Exactly solvable pieces for the spin-2 Heisenberg model on the bilayer triangular lattice, J = (1, 1/4)

Spins 2 sit on the infinite bilayer triangular lattice. Its 2D cell has two sites (A1, A2), and A1(1,0) is A1 shifted by (1,0) cells. Each cell's seven bonds form two symmetry classes:
class 1, J₁ = 1: A1–A1(1,0), A1–A1(0,1), A1–A1(1,−1), A2–A2(1,0), A2–A2(0,1), A2–A2(1,−1) (in a layer, making separate nets)
class 2, J₂ = 1/4: A1–A2 (rungs, making dimers)
H = Σ J Sᵢ·Sⱼ counts each bond once, with ħ = 1. Bound the ground-state energy per site, e.

Decimal bounds are rounded outwards (lower ones down, upper ones up). Gaps and percentages come from the printed numbers.

Let cₖ be the mean of ⟨S·S⟩ over class k. The classes have 3 and 1/2 bonds per site, so e = 3c₁ + (1/8)c₂. An operator inequality on a small piece, averaged over its symmetry copies, constrains c₁ and c₂ in any state. Minimizing e under such constraints gives a lower bound. A piece's sites are numbered as listed, and a sum of spins shares its letter with its quantum number.

Single bonds allow −6 ≤ c₁, c₂ ≤ 4, so e ≥ −75/4, with the optimum c = (−6, −6).

Stars.
(a) On the six-arm star {A1, A1(1,0), A1(−1,0), A1(0,1), A1(0,−1), A1(1,−1), A1(−1,1)}, K = S₂+…+S₇ and T = S₁+K give S₁·K = (1/2)T(T+1) − (1/2)K(K+1) − 3, with minimum −26 at (K, T) = (12, 10) (next −24 at (11, 9), then −22 at (10, 8)). Its six bonds of class 1 give 6c₁ ≥ −26, which the last optimum's −36 violates.
(b) On the seven-arm star {A1, A2, A1(1,0), A1(−1,0), A1(0,1), A1(0,−1), A1(1,−1), A1(−1,1)}, K = S₂+…+S₈ and T = S₁+K give S₁·K = (1/2)T(T+1) − (1/2)K(K+1) − 3, with minimum −30 at (K, T) = (14, 12) (next −28 at (13, 11), then −26 at (12, 10)). Its bonds 1–3, 1–4, 1–5, 1–6, 1–7, 1–8 (class 1) and 1–2 (class 2) give 6c₁ + c₂ ≥ −30, which the last optimum's −42 violates.
By (a) and (b), e = (3/8)(6c₁) + (1/8)(6c₁ + c₂) ≥ −39/4 − 15/4 = −27/2, now at c = (−13/3, −4).

Simplices.
(c) On the triangle {A1, A1(1,0), A1(0,1)}, T = S₁+S₂+S₃ gives S₁·S₂ + S₁·S₃ + S₂·S₃ = (1/2)T(T+1) − 9, with minimum −9 at T = 0 (next −8 at 1, then −6 at 2). Its three bonds of class 1 give 3c₁ ≥ −9, which the last optimum's −13 violates.
By c₂ ≥ −6 and (c), e = (1/8)c₂ + (3c₁) ≥ −3/4 − 9 = −39/4, now at c = (−3, −6).

Complete multipartite pieces gain nothing, as c = (−3, −6) still satisfies both inequalities kept for these pieces: 4c₁ ≥ −20, from equal weights on the square {A1, A1(1,0), A1(0,1), A1(1,−1)} (opposite corners first); and 2c₁ + 2c₂ ≥ −20, from equal weights on the square {A1, A2(1,0), A2, A1(1,0)} (opposite corners first).

Pieces with weighted inner bonds.
(d) On the three-triangle windmill {A1, A1(1,0), A1(0,1), A1(−1,0), A1(−1,1), A1(0,−1), A1(1,−1)}, K = S₂+S₃, L = S₄+S₅, M = S₆+S₇, N = K+L+M and T = S₁+N give 3S₁·N + 2S₆·S₇ + 2S₄·S₅ + 2S₂·S₃ = (3/2)T(T+1) − (3/2)N(N+1) + M(M+1) + L(L+1) + K(K+1) − 45, with minimum −60 at (K, L, M, N, T) = (2, 2, 2, 6, 4), (2, 2, 3, 7, 5), (2, 3, 3, 8, 6) and (3, 3, 3, 9, 7) (next −58), up to swapping like groups of sites. Its nine bonds of class 1, counted with their weights, give 24c₁ ≥ −60, which the last optimum's −72 violates.
(e) On the 8-site piece {A1, A2, A1(1,0), A1(0,1), A1(−1,0), A1(−1,1), A1(0,−1), A1(1,−1)}, K = S₃+S₄, L = S₅+S₆, M = S₇+S₈, N = S₂+K+L+M and T = S₁+N give 3S₁·N + 2S₇·S₈ + 2S₅·S₆ + 2S₃·S₄ = (3/2)T(T+1) − (3/2)N(N+1) + M(M+1) + L(L+1) + K(K+1) − 45, with minimum −72 at (K, L, M, N, T) = (2, 2, 2, 8, 6), (2, 2, 3, 9, 7), (2, 3, 3, 10, 8) and (3, 3, 3, 11, 9) (next −70), up to swapping like groups of sites. Its bonds 1–3, 1–4, 1–5, 1–6, 1–7, 1–8, 3–4, 5–6, 7–8 (class 1) and 1–2 (class 2), counted with their weights, give 24c₁ + 3c₂ ≥ −72, which the last optimum's −90 violates.
By (d) and (e), e = (1/12)(24c₁) + (1/24)(24c₁ + 3c₂) ≥ −5 − 3 = −8, now at c = (−5/2, −4).

Trial states give upper bounds.
Point the spins in a plane, with A1 at 0°, A2 at 180°, and turn them by 120° and 240° per cell along the two axes. Then c₁ = 4cos 120° and c₂ = 4cos 180°, so e ≤ −13/2 = −6.5.
Put A2 down and A1 up, reversing with each step along the second axis. Then 4 of 6 and 1 of 1 bonds are antiparallel, so c = (−4/3, −4) and e ≤ −9/2 = −4.5.
On each antiparallel bond of class 1, with i up and j down, now apply exp(−2iθ SˣᵢSʸⱼ), and write s = sin θ, u = cos θ. These gates commute, and a partner of spin S shortens a site's mean spin by u^(2S). Summing 2S over a site's partners gives m = 16. With g = uᵐ⁻¹, a gated bond's ⟨S·S⟩ is multiplied by gᵢgⱼ + s(gᵢ + gⱼ), and any other's by u^(2S) for each partner that its ends don't share:
  c₁ = (4/3)u¹⁶ − (8/3)u³⁰ − (16/3)su¹⁵
  c₂ = −4u³²
At s = 0.08, c ≈ (−1.56185, −3.60949) and e ≤ −5.1367.

Each row keeps the pieces above it, except in the last column. Gaps run from the exact fractions above to the −13/2 of the coplanar state, relative to its magnitude.
pieces added | inequalities kept for these pieces (the strongest for each left side) | e ≥ | gap | e ≥ from these and single bonds
single bonds | 4 | −18.7500 | 188% | −18.7500
stars | 5 | −13.5000 | 108% | −13.5000
simplices | 1 | −9.7500 | 50% | −9.7500
complete multipartite pieces | 2 | −9.7500 | 50% | −15.6250
pieces with weighted inner bonds | 27 | −8.0000 | 23% | −8.0000
The last column also rests on:
  for complete multipartite pieces, e = (23/32)(4c₁) + (1/16)(2c₁ + 2c₂) ≥ −115/8 − 5/4 = −125/8
Of the inequalities kept in all rows together, 28 aren't printed above, as no bound in the table needs them.

So −8.0000 ≤ e ≤ −6.5000. The coplanar state, with c = (−2, −4), leaves slack 12 in (d) and 12 in (e). Multiplied by 1/12 and 1/24, that is 67% and 33% of the gap of 3/2. With e ≤ −13/2, single bonds and the lettered inequalities force −2.500 ≤ c₁ ≤ −1.916.

Varying J₂ alone needs no new inequality. The bound is then a broken line:
J₂ | optimal c | e ≥
0 to 3/4 | (−5/2, −4) | −15/2 − 2J₂
3/4 to 2 | (−9/4, −6) | −27/4 − 3J₂